Is there a gap in a chain of 3 species with biased exchange?

Each site of an infinite chain has the states |0⟩, |1⟩, |2⟩, and H = Σhᵢ, where hᵢ acts on 2 consecutive sites as P₁ + P₂ + P₃ + P₄, with orthogonal projectors on
P₁: |01⟩ − 2|10⟩
P₂: 2|02⟩ − 3|20⟩
P₃: |12⟩ − 2|21⟩
P₄: the span of |11⟩, |22⟩
Bound Δ, the infimum of the positive spectrum over all finite defects and domain walls between zero-energy states.

All bounds are rounded outwards (lower ones down, upper ones up). The factor after “at least” comes from the printed bounds, and is rounded down.

The moves conserve the counts N(1) and N(2). Up to period 3, the repeating pattern on which no term acts is 0.

Upper bounds. H maps a finite defect in such patterns only to other shapes and positions of it, and any positive level among these is at least Δ (z is the Bloch phase per step, tried at ±1). A search of hundreds of defects for low levels gave these examples:
- …000 1 000… only hops, in steps of 1. On it 5H = 5 − 2z − 2z⁻¹. At z = 1 this is 1/5.
- …000 2 000… only hops, in steps of 1. On it 13H = 13 − 6z − 6z⁻¹. At z = 1 this is 1/13.

On 3 sites, h₁+h₂ splits the strings on which it acts into connected classes:
001 010 100: [[1,−2,0], [−2,5,−2], [0,−2,4]]/5, eigenvalues 0, 3/5, 7/5
002 020 200: [[4,−6,0], [−6,13,−6], [0,−6,9]]/13, eigenvalues 0, 7/13, 19/13
011 101 110 (and 2 more with this spectrum): [[6,−2,0], [−2,5,−2], [0,−2,9]]/5, eigenvalues 3/5, 7/5, 2
012 021 102 120 201 210: [[26,−26,−26,0,0,0], [−26,72,0,0,−30,0], [−26,0,72,−30,0,0], [0,0,−30,58,0,−26], [0,−30,0,0,58,−26], [0,0,0,−26,−26,104]]/65, characteristic polynomial x(x − 2)(325x² − 650x + 252)², eigenvalues 0, (65 − √949)/65 (×2), (65 + √949)/65 (×2), 2
022 202 220: [[17,−6,0], [−6,13,−6], [0,−6,22]]/13, eigenvalues 7/13, 19/13, 2
111 (and 1 more with this spectrum): 2

Lower bounds. Let εₘ be the least nonzero level of m consecutive terms with open ends. Terms more than 1 apart commute, so their products are ≥ 0, and ‖h‖ ≤ 1. Squaring the block and adding its translates, as Knabe did, then gives Δ ≥ (mεₘ − 1)/(m − 1). Gosset and Mozgunov's weights j(m + 1 − j) on the terms give (28/27)(ε₆ − 3/28) at m = 6. A semidefinite program also finds a γ for which H² − γH splits into positive m-term pieces and positive distant products, so Δ ≥ γ.
m | largest matrix | εₘ ≥ | in the class of | Knabe | Gosset–Mozgunov | unknowns in the program | γ | seconds
2 | 6 | 0.5260 | 012 | 0.052 | 0.052 | 5 | 0.0769230 | 0.04
3 | 12 | 0.3367 | 0012 | 0.00505 | 0.0509 | – | not run | 0.01
4 | 30 | 0.2454 | 00012 | none | 0.0540 | – | not run | 0.02
5 | 90 | 0.1949 | 000012 | none | 0.0569 | – | not run | 0.05
6 | 210 | 0.1642 | 0000012 | none | 0.0591 | – | not run | 0.2

A short certificate, checked exactly, is M = {h₁,h₂} + ΣᵢΣ_P aᵢ(P) Pᵢ ≥ 0, where h = ΣP:
projector | a₁, a₂ | 1 − Σa
P₁ | 2/3, 10/39 | 1/13
P₂ | 6/13, 6/13 | 1/13
P₃, P₄ | 1/3, 23/39 | 1/13
The anticommutators have total weight 1 at distance 1, as in H², and farther terms commute and have products ≥ 0. So the translates of M add up to at most H² − (1/13)H, and Δ ≥ 1/13. On each class of connected states on which a term acts, M is
001 010 100: [[50,−178,156], [−178,642,−572], [156,−572,520]]/975, characteristic polynomial x(24375x² − 30300x + 224), eigenvalues 0, 0.00744, 1.24
002 020 200: [[24,−60,36], [−60,150,−90], [36,−90,54]]/169, eigenvalues 0 (×2), 228/169
011 101 110: [[1095,−728,156], [−728,882,−802], [156,−802,2085]]/975, eigenvalues 0.108, 1.35, 2.71
012 021 102 120 201 210: eigenvalues 0, 0.0110, 0.0217, 1.43, 1.47, …
022 202 220: [[683,−414,108], [−414,450,−504], [108,−504,1033]]/507, eigenvalues 0.0130, 1.39, 2.87
111 (and 1 more with this spectrum): 38/13
112 121 211 (and 1 more with this spectrum): [[830,−698,156], [−698,837,−832], [156,−832,2395]]/975, characteristic polynomial (13x − 38)(24375x² − 30300x + 749), eigenvalues 0.0252, 1.22, 38/13

The certificate meets the last defect's level, so Δ = 1/13 exactly. The level ε₆ exceeds Δ by a factor of at least 2.1.